Partition function of an Ising spin glass on an antiprism over a 4-gon

Spins σ = ±1 on sites a to h have H = −ΣJσσ′ over 16 bonds.
J = 1: ag, cd, de, ef, fg, fh
J = −1: ab, ac, ah, bc, bd, bh, ce, df, eg, gh
Bound ln Z at kT = 2.

Bounds are rounded outwards (lower ones down, upper ones up), and the gaps between them come from the printed numbers.

As a trial state, keep only the tree ag, bc, bh, cd, df, eg, gh. Correlations multiply along it, with t = tanh(1/2) = 0.4621, so the other bonds' J⟨σσ⟩ are: ab via gh, −t³; ac via ghb, t⁴; ah via g, t²; bd via c, t²; ce via bhg, −t⁴; de via cbhg, t⁵; ef via ghbcd, −t⁶; fg via dcbh, t⁵; fh via dcb, −t⁴. Gibbs–Bogoliubov adds (2t² − t³ − t⁴ + 2t⁵ − t⁶)/T to 8 ln 2 + 7 ln cosh(1/2), so ln Z ≥ 6.543. Retuning the tree's correlations gives 6.648, with bc moving most, to −0.70.

If a random tree contains each bond with probability ρ, then H is the mean of tree models with couplings J/ρ, and convexity bounds ln Z from above. With the three trees
ac, bc, bd, bh, ef, eg, gh
ag, ah, bd, cd, de, eg, fh
ab, ac, ce, df, ef, fg, fh
equally likely, ln Z ≤ 8 ln 2 + (11/3) ln cosh(3/2) + (10/3) ln cosh(3/4) ≤ 9.543. Over all 3,528 spanning trees, ρ is the effective resistance: 71/168 on ab, ah, bc, cd, de, ef, fg, gh; 19/42 on ac, ag, bd, bh, ce, df, eg, fh. That gives 9.373.

Any n sites can hold Σρ ≤ n − 1, and within that limit the best ρ evens out |J|/ρ. The densest part is the whole graph, with Σ|J| = 16 for seven tree bonds. So ln Z ≤ 8 ln 2 + 7 ln cosh(8/7) ≤ 9.372, whatever the signs.

Splitting Z by the relative signs of some spins merges them into one, which feels the sum of their fields. Each line bounds one branch's ln Z with its own best ρ, after any constant ΣJσσ′/T among the merged spins.
a = b: field −2c − d + g − 2h; −1/2 + 7 ln 2 + 6 ln cosh(5/4) ≤ 8.1665
a = −b: field d + g; 1/2 + 7 ln 2 + 6 ln cosh(11/12) ≤ 7.5831
a = b = e: field −3c + f − 2h; −1/2 + 6 ln 2 + ln cosh(3/2) + 4 ln cosh(1) ≤ 6.250
a = b = −e: field −c − 2d − f + 2g − 2h; −1/2 + 6 ln 2 + 4 ln cosh(11/8) + ln cosh(1) ≤ 7.068
a = −b = e: field −c + 2d + f; 1/2 + 6 ln 2 + 3 ln cosh(1) + 2 ln cosh(3/4) ≤ 6.477
a = −b = −e: field c − f + 2g; 1/2 + 6 ln 2 + 3 ln cosh(1) + 2 ln cosh(3/4) ≤ 6.477
a = b = e = f: field −3c − d + g − h; 5 ln 2 + ln cosh(3/2) + ln cosh(1) + 2 ln cosh(3/4) ≤ 5.2715
a = b = e = −f: field −3c + d − g − 3h; −1 + 5 ln 2 + 2 ln cosh(3/2) + 2 ln cosh(1) ≤ 5.0442
a = b = −e = f: field −c − 3d + 3g − h; −1 + 5 ln 2 + 2 ln cosh(3/2) + 2 ln cosh(1) ≤ 5.0442
a = b = −e = −f: field −c − d + g − 3h; 5 ln 2 + ln cosh(3/2) + ln cosh(1) + 2 ln cosh(3/4) ≤ 5.2715
a = −b = e = f: field −c + d + g + h; 1 + 5 ln 2 + 4 ln cosh(3/4) ≤ 5.4989
a = −b = e = −f: field −c + 3d − g − h; 5 ln 2 + ln cosh(3/2) + ln cosh(1) + 2 ln cosh(3/4) ≤ 5.2715
a = −b = −e = f: field c − d + 3g + h; 5 ln 2 + ln cosh(3/2) + ln cosh(1) + 2 ln cosh(3/4) ≤ 5.2715
a = −b = −e = −f: field c + d + g − h; 1 + 5 ln 2 + 4 ln cosh(3/4) ≤ 5.4989
The table sums Z over these branches and those of further splits, giving each its own retuned tree for the lower bound. The spins are picked greedily for the upper bound, in an untimed search. Gaps are relative to ln Z − 8 ln 2, which by enumeration is 1.493.
spins merged | ln Z ≥ | ln Z ≤ | gap | time
ab | 6.776 | 8.610 | 123% | 0.09 s
abe | 6.890 | 8.004 | 75% | 0.1 s
abef | 6.952 | 7.364 | 28% | 0.2 s
abefc | 6.995 | 7.192 | 13% | 0.3 s

Of eight rings of 3 bonds, abc, abh, cde, def, efg and fgh are frustrated; of ten rings of 4 bonds, abdc, abhg, aceg, agfh, bced and bdfh are frustrated. Enumeration gives the levels −8 (×8), −4 (×82), 0 (×88), 4 (×60), … and ln Z = 7.038. Bethe's choice ρ = 1 gives 7.467, which the bounds already show to be too high. At other temperatures, without branching, ln Z is bounded as follows.
T | tree ≥ | exact | reweighted ≤
8 | 5.60 | 5.66 | 5.83
4 | 5.79 | 5.98 | 6.64
1 | 9.84 | 10.25 | 16.77
1/2 | 17.48 | 18.08 | 32.70